Certified correlations of a spin-½ Heisenberg strip with four sites, one triangle and one pentagon per cell

Each cell n ∈ ℤ has spins aₙ, bₙ, cₙ and dₙ of length ½ (ħ = 1), and

H = Σₙ [2 (aₙ·bₙ + aₙ·dₙ + dₙ·bₙ₊₁) + aₙ·cₙ + bₙ·cₙ + bₙ·aₙ₊₁].

Bound the mean of O = dₙ·aₙ₊₁, averaged over n, in every ground state, and then other correlations.

Bounds, including those on probabilities, are rounded outwards (lower ones down, upper ones up). Widths and probabilities come from the printed bounds.

The spectrum of O runs from −0.75 to 0.25. A matrix-product state of bond dimension χ = 48 has energy at most U = −2.7947 per cell. A ground state of H is a trial state for H + tΣₙO, so if that operator's energy is at least L(t), then t⟨O⟩ ≥ L(t) − U.

For t = 2, that operator is the sum of the translates of

K = 1.75 a₂·b₂ + 0.25 a₃·b₃ + a₂·c₂ + b₂·c₂ + 2 a₂·d₂ + 1.25 d₁·b₂ + 0.75 d₂·b₃ + b₂·a₃ + d₁·a₂ + d₂·a₃.

The sectors of K begin at −3.3071 for total spin ½, −3.149 for 3/2, −1.242 for 5/2 and 2.75 for 7/2. So ⟨O⟩ ≥ (−3.308 + 2.7947)/2 ≥ −0.257.

For t = −2, take

K = 2.25 a₂·b₂ − 0.25 a₃·b₃ + a₂·c₂ + b₂·c₂ + 2 a₂·d₂ + 0.75 d₁·b₂ + 1.25 d₂·b₃ + b₂·a₃ + 0.5 d₁·a₂ − 2.5 d₂·a₃.

The sectors of K begin at −3.249 for total spin ½, −3.2513 for 3/2, −2.256 for 5/2 and 1.75 for 7/2. So ⟨O⟩ ≤ (−3.252 + 2.7947)/(−2) ≤ 0.229.

Averaged over translations, any state's density matrix on the consecutive sites d₁, a₂, b₂, c₂, d₂, a₃, b₃, c₃, d₃, a₄, b₄ (written d₁…b₄) has equal marginals on its first and last seven spins. Minimizing the energy over all such matrices, at round values of t picked with hindsight from the optimization below, gives:

t | L(t) | ⟨O⟩
−5 | −3.779 | ≤ 0.197
−2 | −3.137 | ≤ 0.172
−1 | −2.973 | ≤ 0.179
0.5 | −2.857 | ≥ −0.125
1 | −2.863 | ≥ −0.069
2 | −2.965 | ≥ −0.086

With t optimized for each side, and shown rounded, the interval closes as follows. Each row rests on separate certificates, which are not printed. Widths are fractions of the operator's spectral range.

best cluster tried of each length, by L(0) | L(0) | best t (lower, upper) | ⟨O⟩ | width | time
a₁…b₂ | −3.385 | 3.39, −11 | −0.301 to 0.249 | 55% | 0.05 s
d₁…b₃ | −3.101 | 3.04, −3.02 | −0.230 to 0.213 | 44% | 0.06 s
c₁…b₃ | −2.998 | 2.12, −2.63 | −0.200 to 0.200 | 40% | 0.1 s
a₁…a₃ | −2.925 | 1.47, −2.3 | −0.130 to 0.189 | 32% | 0.2 s
a₁…b₃ | −2.903 | 1.549, −1.68 | −0.095 to 0.172 | 27% | 0.6 s
d₁…b₄ | −2.874 | 1.24, −1.59 | −0.065 to 0.170 | 24% | 3 s

Without any U, d₁…b₄ allows −0.75 to 0.25; with U = −1.62499 (χ = 1), −0.561 to 0.25; with U = −2.352 (χ = 2), −0.292 to 0.25; with U = −2.714 (χ = 4), −0.120 to 0.206; with U = −2.759 (χ = 8), −0.091 to 0.189.

The same method bounds other means. The last two columns, from the density matrix that gives L(0) and from the trial state, are uncertified.

operator | spectral range | proved on d₁…b₄ | width | at L(0) | trial state
aₙ·bₙ | 1 | −0.350 to −0.007 | 34% | −0.151 | −0.190
aₙ·cₙ | 1 | −0.588 to 0.125 | 71% | −0.252 | −0.068
bₙ·cₙ | 1 | −0.567 to 0.140 | 71% | −0.191 | −0.351
aₙ·dₙ | 1 | −0.620 to −0.278 | 34% | −0.467 | −0.503
dₙ·bₙ₊₁ | 1 | −0.626 to −0.283 | 34% | −0.476 | −0.413
bₙ·aₙ₊₁ | 1 | −0.401 to −0.019 | 38% | −0.243 | −0.165
cₙ·dₙ | 1 | −0.147 to 0.245 | 39% | 0.130 | 0.026
dₙ·aₙ₊₁ | 1 | −0.065 to 0.170 | 24% | 0.056 | 0.059
bₙ·dₙ | 1 | −0.067 to 0.170 | 24% | 0.055 | 0.083

These averages over n have consequences. The spins aₙ and dₙ are entangled for at least some n, as −0.278 < −0.25, the limit for separable states, and form a singlet with mean probability 52.8 to 87.0%. The spins dₙ and bₙ₊₁ are entangled for at least some n, as −0.283 < −0.25, and form a singlet with mean probability 53.3 to 87.6%. The signs of ⟨aₙ·cₙ⟩, ⟨bₙ·cₙ⟩, ⟨cₙ·dₙ⟩, ⟨dₙ·aₙ₊₁⟩ and ⟨bₙ·dₙ⟩ stay open.